Envelope bounds from Coulomb and oscillator tangents

(a) A particle in three dimensions has H = −∇² + V with V = 2r² + ln(r + 1)/2 + 8 ln(r² + 1) (ħ²/2m = 1). E(n, ℓ) is the level with n radial nodes and angular momentum ℓ. Enclose E(0, 4), E(0, 8) and E(1, 5).
(b) As in (a), with V = 2r² + ln(r + 2)/2 + 8 ln(r² + 2).
(c) As in (a), with V = 2r² + ln(r + 4)/2 + 8 ln(r² + 4).

Bounds are rounded outwards (lower ones down, upper ones up). Percentage gaps come from the rounded numbers as printed.

(a) Here V′ = 4r + 1/(2(r + 1)) + 16r/(r² + 1), and
  (r²V′)′ = 12r² + r(r + 2)/(2(r + 1)²) + 16r²(r² + 3)/(r² + 1)² ≥ 0
  (V′/r)′ = −(2r + 1)/(2r²(r + 1)²) − 32r/(r² + 1)² ≤ 0
So V is convex in −1/r and concave in r². It lies above each tangent A − Z/r, with levels A − Z²/(2n + 2ℓ + 2)², and below each tangent B + ω²r², with levels B + ω(4n + 2ℓ + 3).

E(0, 4). The best Coulomb contact solves r³V′ = 50, near r = 1.54. At r = 3/2, Z = r²V′ = 7947/260 and A = V + rV′ = 1617/65 + 8 ln(13/4) + ln(5/2)/2, so E ≥ 1617/65 + 8 ln(13/4) + ln(5/2)/2 − (7947/2600)² > 25.42. For the oscillator r³V′ = 121/2 near 1.63. At r = 5/3, ω² = V′/(2r) = 11353/2720 and B = V − rV′/2 = −3285/544 + 8 ln(34/9) + ln(8/3)/2, so E ≤ −3285/544 + 8 ln(34/9) + ln(8/3)/2 + 11√(11353/2720) < 27.56.

E(0, 8). The best Coulomb contact solves r³V′ = 162, near r = 2.21. At r = 9/4, Z = r²V′ = 1541511/20176 and A = V + rV′ = 444699/10088 + 8 ln(97/16) + ln(13/4)/2, so E ≥ 444699/10088 + 8 ln(97/16) + ln(13/4)/2 − (171279/40352)² > 41.07. For the oscillator r³V′ = 361/2 near 2.28. At r = 7/3, ω² = V′/(2r) = 26581/8120 and B = V − rV′/2 = −8043/1160 + 8 ln(58/9) + ln(10/3)/2, so E ≤ −8043/1160 + 8 ln(58/9) + ln(10/3)/2 + 19√(26581/8120) < 42.96.

E(1, 5). The best Coulomb contact solves r³V′ = 98, near r = 1.90. At r = 9/5, Z = r²V′ = 8517069/185500 and A = V + rV′ = 1186749/37100 + 8 ln(106/25) + ln(14/5)/2, so E ≥ 1186749/37100 + 8 ln(106/25) + ln(14/5)/2 − (8517069/2597000)² > 33.30. For the oscillator r³V′ = 289/2 near 2.14. At r = 2, ω² = V′/(2r) = 437/120 and B = V − rV′/2 = −197/30 + 8 ln 5 + (1/2) ln 3, so E ≤ −197/30 + 8 ln 5 + (1/2) ln 3 + 17√(437/120) < 39.30.

The bounds, and their gap as a share of the state's kinetic energy, are
level | lower | upper | numerical (uncertified) | kinetic energy (uncertified) | gap
E(0, 4) | 25.42 | 27.56 | 27.153 | 11.2 | 19%
E(0, 8) | 41.07 | 42.96 | 42.631 | 17.3 | 11%
E(1, 5) | 33.30 | 39.30 | 38.286 | 15.6 | 38%

(b) Here V′ = 4r + 1/(2(r + 2)) + 16r/(r² + 2), and
  (r²V′)′ = 12r² + r(r + 4)/(2(r + 2)²) + 16r²(r² + 6)/(r² + 2)² ≥ 0
  (V′/r)′ = −(r + 1)/(r²(r + 2)²) − 32r/(r² + 2)² ≤ 0
So V is convex in −1/r and concave in r².

E(0, 4). The best Coulomb contact solves r³V′ = 50, near r = 1.60. At r = 8/5, Z = r²V′ = 665008/21375 and A = V + rV′ = 105014/4275 + 8 ln(114/25) + ln(18/5)/2, so E ≥ 105014/4275 + 8 ln(114/25) + ln(18/5)/2 − (332504/106875)² > 27.66. For the oscillator r³V′ = 121/2 near 1.69. At r = 5/3, ω² = V′/(2r) = 35147/9460 and B = V − rV′/2 = −9015/1892 + 8 ln(43/9) + ln(11/3)/2, so E ≤ −9015/1892 + 8 ln(43/9) + ln(11/3)/2 + 11√(35147/9460) < 29.60.

E(0, 8). The best Coulomb contact solves r³V′ = 162, near r = 2.25. At r = 9/4, Z = r²V′ = 2211867/30736 and A = V + rV′ = 647127/15368 + 8 ln(113/16) + ln(17/4)/2, so E ≥ 647127/15368 + 8 ln(113/16) + ln(17/4)/2 − (245763/61472)² > 42.48. For the oscillator r³V′ = 361/2 near 2.32. At r = 7/3, ω² = V′/(2r) = 75587/24388 and B = V − rV′/2 = −20853/3484 + 8 ln(67/9) + ln(13/3)/2, so E ≤ −20853/3484 + 8 ln(67/9) + ln(13/3)/2 + 19√(75587/24388) < 44.26.

E(1, 5). The best Coulomb contact solves r³V′ = 98, near r = 1.95. At r = 2, Z = r²V′ = 323/6 and A = V + rV′ = 419/12 + 8 ln 6 + (1/2) ln 4, so E ≥ 419/12 + 8 ln 6 + (1/2) ln 4 − (323/84)² > 35.15. For the oscillator r³V′ = 289/2 near 2.18. At r = 7/3, ω² = V′/(2r) = 75587/24388 and B = V − rV′/2 = −20853/3484 + 8 ln(67/9) + ln(13/3)/2, so E ≤ −20853/3484 + 8 ln(67/9) + ln(13/3)/2 + 17√(75587/24388) < 40.74.

The bounds, and their gap as a share of the state's kinetic energy, are
level | lower | upper | numerical (uncertified) | kinetic energy (uncertified) | gap
E(0, 4) | 27.66 | 29.60 | 29.341 | 10.4 | 19%
E(0, 8) | 42.48 | 44.26 | 44.024 | 16.7 | 11%
E(1, 5) | 35.15 | 40.74 | 40.025 | 15.0 | 37%

(c) Here V′ = 4r + 1/(2(r + 4)) + 16r/(r² + 4), and
  (r²V′)′ = 12r² + r(r + 8)/(2(r + 4)²) + 16r²(r² + 12)/(r² + 4)² ≥ 0
  (V′/r)′ = −(r + 2)/(r²(r + 4)²) − 32r/(r² + 4)² ≤ 0
So V is convex in −1/r and concave in r².

E(0, 4). The best Coulomb contact solves r³V′ = 50, near r = 1.67. At r = 5/3, Z = r²V′ = 1662725/55998 and A = V + rV′ = 145415/6222 + 8 ln(61/9) + ln(17/3)/2, so E ≥ 145415/6222 + 8 ln(61/9) + ln(17/3)/2 − (332545/111996)² > 30.73. For the oscillator r³V′ = 121/2 near 1.76. At r = 5/3, ω² = V′/(2r) = 66509/20740 and B = V − rV′/2 = −13905/4148 + 8 ln(61/9) + ln(17/3)/2, so E ≤ −13905/4148 + 8 ln(61/9) + ln(17/3)/2 + 11√(66509/20740) < 32.53.

E(0, 8). The best Coulomb contact solves r³V′ = 162, near r = 2.30. At r = 7/3, Z = r²V′ = 6345941/87210 and A = V + rV′ = 407701/9690 + 8 ln(85/9) + ln(19/3)/2, so E ≥ 407701/9690 + 8 ln(85/9) + ln(19/3)/2 − (6345941/1569780)² > 44.61. For the oscillator r³V′ = 361/2 near 2.37. At r = 7/3, ω² = V′/(2r) = 129509/45220 and B = V − rV′/2 = −30387/6460 + 8 ln(85/9) + ln(19/3)/2, so E ≤ −30387/6460 + 8 ln(85/9) + ln(19/3)/2 + 19√(129509/45220) < 46.34.

E(1, 5). The best Coulomb contact solves r³V′ = 98, near r = 2.01. At r = 2, Z = r²V′ = 145/3 and A = V + rV′ = 193/6 + 8 ln 8 + (1/2) ln 6, so E ≥ 193/6 + 8 ln 8 + (1/2) ln 6 − (145/42)² > 37.77. For the oscillator r³V′ = 289/2 near 2.23. At r = 7/3, ω² = V′/(2r) = 129509/45220 and B = V − rV′/2 = −30387/6460 + 8 ln(85/9) + ln(19/3)/2, so E ≤ −30387/6460 + 8 ln(85/9) + ln(19/3)/2 + 17√(129509/45220) < 42.96.

The bounds, and their gap as a share of the state's kinetic energy, are
level | lower | upper | numerical (uncertified) | kinetic energy (uncertified) | gap
E(0, 4) | 30.73 | 32.53 | 32.375 | 9.68 | 19%
E(0, 8) | 44.61 | 46.34 | 46.189 | 16.0 | 11%
E(1, 5) | 37.77 | 42.96 | 42.542 | 14.3 | 36%